Temple's bound for H₆⁵⁺ as a piece of the square lattice

Nuclei 1–6, each of charge 1, are fixed in the xy plane at (0,0), (0,1), (1,1), (2,0), (2,1) and (3,1), in units of 1.5. An electron in ℝ³, at distances r₁, …, r₆ from them, has H = −½Δ − 1/r₁ − … − 1/r₆ in atomic units. We enclose its ground energy E from a trial function's mean ⟨H⟩ and variance σ².

Bounds are rounded outwards (lower ones down, upper ones up), and gaps come from the printed numbers. Each basis's ⟨H⟩ and Eckart's numerator are rounded up, and ρ and Eckart's denominator down.

The point group is Cs, and no two sites are equivalent. The distances, which the sums use unrounded, are
site | to 1 | to 2 | to 3 | to 4 | to 5 | to 6 | others' charge/distance, summed | ⟨H⟩ in its 1s orbital
1 | 0 | 1.5 | 2.12 | 3 | 3.35 | 4.74 | 1.98 | −2.37
2 | 1.5 | 0 | 1.5 | 3.35 | 3 | 4.5 | 2.19 | −2.52
3 | 2.12 | 1.5 | 0 | 2.12 | 1.5 | 3 | 2.61 | −2.90
4 | 3 | 3.35 | 2.12 | 0 | 1.5 | 2.12 | 2.24 | −2.61
5 | 3.35 | 3 | 1.5 | 1.5 | 0 | 1.5 | 2.63 | −2.88
6 | 4.74 | 4.5 | 3 | 2.12 | 1.5 | 0 | 1.90 | −2.30

The ground state has no node, so the group leaves it unchanged, and all trial functions below are invariant too. If ρ is at most the next level of that symmetry, then ⟨(H−E)(H−ρ)⟩ ≥ 0, so E ≥ ⟨H⟩ − σ²/(ρ − ⟨H⟩) once ⟨H⟩ < ρ. Birman–Schwinger with N Sturmian shells on each of the 6 sites and a bounded tail certifies these floors under the first three such levels:
N | lowest | second | third | time
2 | −4.00 | −3.86 | −3.61 | 50 ms
4 | −3.31 | −2.94 | −2.49 | 60 ms
6 | −3.25 | −2.82 | −2.34 | 0.2 s
8 | −3.23 | −2.80 | −2.32 | 0.7 s
10 | −3.227 | −2.792 | −2.310 | 3.1 s
So take ρ = −2.8.

As a first trial function u, add up
2e^(−1.5r₁²);
−e^(−0.2r₂²) + 3e^(−1.5r₂²);
2e^(−0.2r₃²) + 9e^(−1.5r₃²);
5e^(−1.5r₄²);
e^(−0.2r₅²) + 10e^(−1.5r₅²);
2e^(−1.5r₆²).
With T = −½Δ and V = T − H, normalized u has ⟨T⟩ = 0.944, ⟨V⟩ = 4.051, ‖Tu‖² = 2.59, 2⟨Tu,Vu⟩ = 10.13 and ⟨V²⟩ = 18.28. So ⟨H⟩ is in [−3.108, −3.107] and σ² = ‖Hu‖² − ⟨H⟩² ≈ 2.59 − 10.13 + 18.28 − 9.65, from unrounded integrals, is at most 1.09, which gives E ≥ −3.108 − 1.09/0.307 ≥ −6.66.

Now give each site Gaussians with exponents 0.04×2.5ʲ, j = 0–31 for s, 1–10 for p, 1–6 for d and 2–4 for f, and keep their combinations of that symmetry; the interval integrals take 41 s. Temple uses the Ritz vector, and Lehmann's bound is Temple's maximized over the basis, which grows in j or in angular momentum, whichever gives the smaller σ². The split is the percentage of σ² within 0.1 of a site, from 0.1 to 1, and beyond 1 (uncertified).
basis | size | ⟨H⟩ | σ² ≤ | split | Temple | Lehmann | its gap/(−E)
s, j≤3 | 24 | −3.145 | 0.726 | 39/52/9 | −5.25 | −5.14 | 62%
s, j≤6 | 42 | −3.199 | 0.387 | 75/20/5 | −4.17 | −4.09 | 28%
s, j≤10 | 66 | −3.200 | 0.122 | 50/34/16 | −3.51 | −3.49 | 9.0%
sp, j≤10 | 186 | −3.221 | 0.0653 | 91/7/2 | −3.38 | −3.37 | 4.6%
sp, j≤15 | 216 | −3.2219 | 0.0123 | 56/34/10 | −3.252 | −3.248 | 0.81%
spd, j≤15 | 324 | −3.2225 | 0.00655 | 97/2/1 | −3.239 | −3.238 | 0.48%
spd, j≤20 | 354 | −3.22254 | 0.000877 | 73/18/9 | −3.2247 | −3.2245 | 0.061%
spd, j≤25 | 384 | −3.222540 | 0.000318 | 26/49/25 | −3.22330 | −3.22314 | 0.019%
spdf, j≤25 | 456 | −3.222554 | 0.000118 | 61/26/13 | −3.22284 | −3.22280 | 0.0076%
spdf, j≤31 | 492 | −3.2225544 | 5.66×10⁻⁵ | 20/53/27 | −3.222689 | −3.222653 | 0.0031%
In the last row Temple's bound is 5.66×10⁻⁵/0.423 ≈ 0.00013 under ⟨H⟩, and beats the Sturmian floor −3.227.

Raising the top exponent from 37253 to 3.6×10⁶ divides σ² by 7.5 and lifts Temple's bound by 0.014, while the unrounded ⟨H⟩ moves by 6×10⁻⁹. A missing cusp costs variance in proportion to (charge × ψ)² at the site. The best ψ has |ψ| = 0.12 at {1}, |ψ| = 0.20 at {2}, |ψ| = 0.50 at {3}, |ψ| = 0.30 at {4}, |ψ| = 0.51 at {5} and |ψ| = 0.14 at {6}, which, counting every site, predicts shares of 2%, 6%, 37%, 13%, 39% and 3%; within 0.1 of the sites, the row spd, j≤15 has 2%, 6%, 37%, 13%, 39% and 3%.

Leaving out some of the 492 functions moves the two unrounded bounds as follows:
left out | ⟨H⟩ rises by | Lehmann falls by
j>10 | 5.9×10⁻⁶ | 0.14
exponents up to 0.1 | 1.1×10⁻⁶ | 9.2×10⁻⁶
p | 0.00055 | 0.016
d | 0.00036 | 0.0072
f | 1.4×10⁻⁵ | 0.00034
those on {1} | 0.00099 | 0.0022
those on {2} | 0.0020 | 0.0031
those on {3} | 0.014 | 0.053
those on {4} | 0.0059 | 0.019
those on {5} | 0.015 | 0.032
those on {6} | 0.0011 | 0.0047

The second level's floor from N = 2, −3.86, is under E itself and can't serve as ρ. With ρ = −2.94 from N = 4, Temple's last gap would be 0.00020 in place of 0.00013. Lehmann's method with two levels under ρ = −2.31 gives E ≥ −3.222600. Its floor for the second level of this symmetry, with the second Ritz value, puts that level in [−2.785137, −2.785059], which is [0.43741, 0.43755] above E. By Eckart's inequality, at most (⟨H⟩ − E)/(ρ − E) ≤ 4.6×10⁻⁵/0.422 ≤ 0.00011 of the last Ritz vector's squared norm lies outside the true state. Altogether −3.2226 ≤ E ≤ −3.2225544.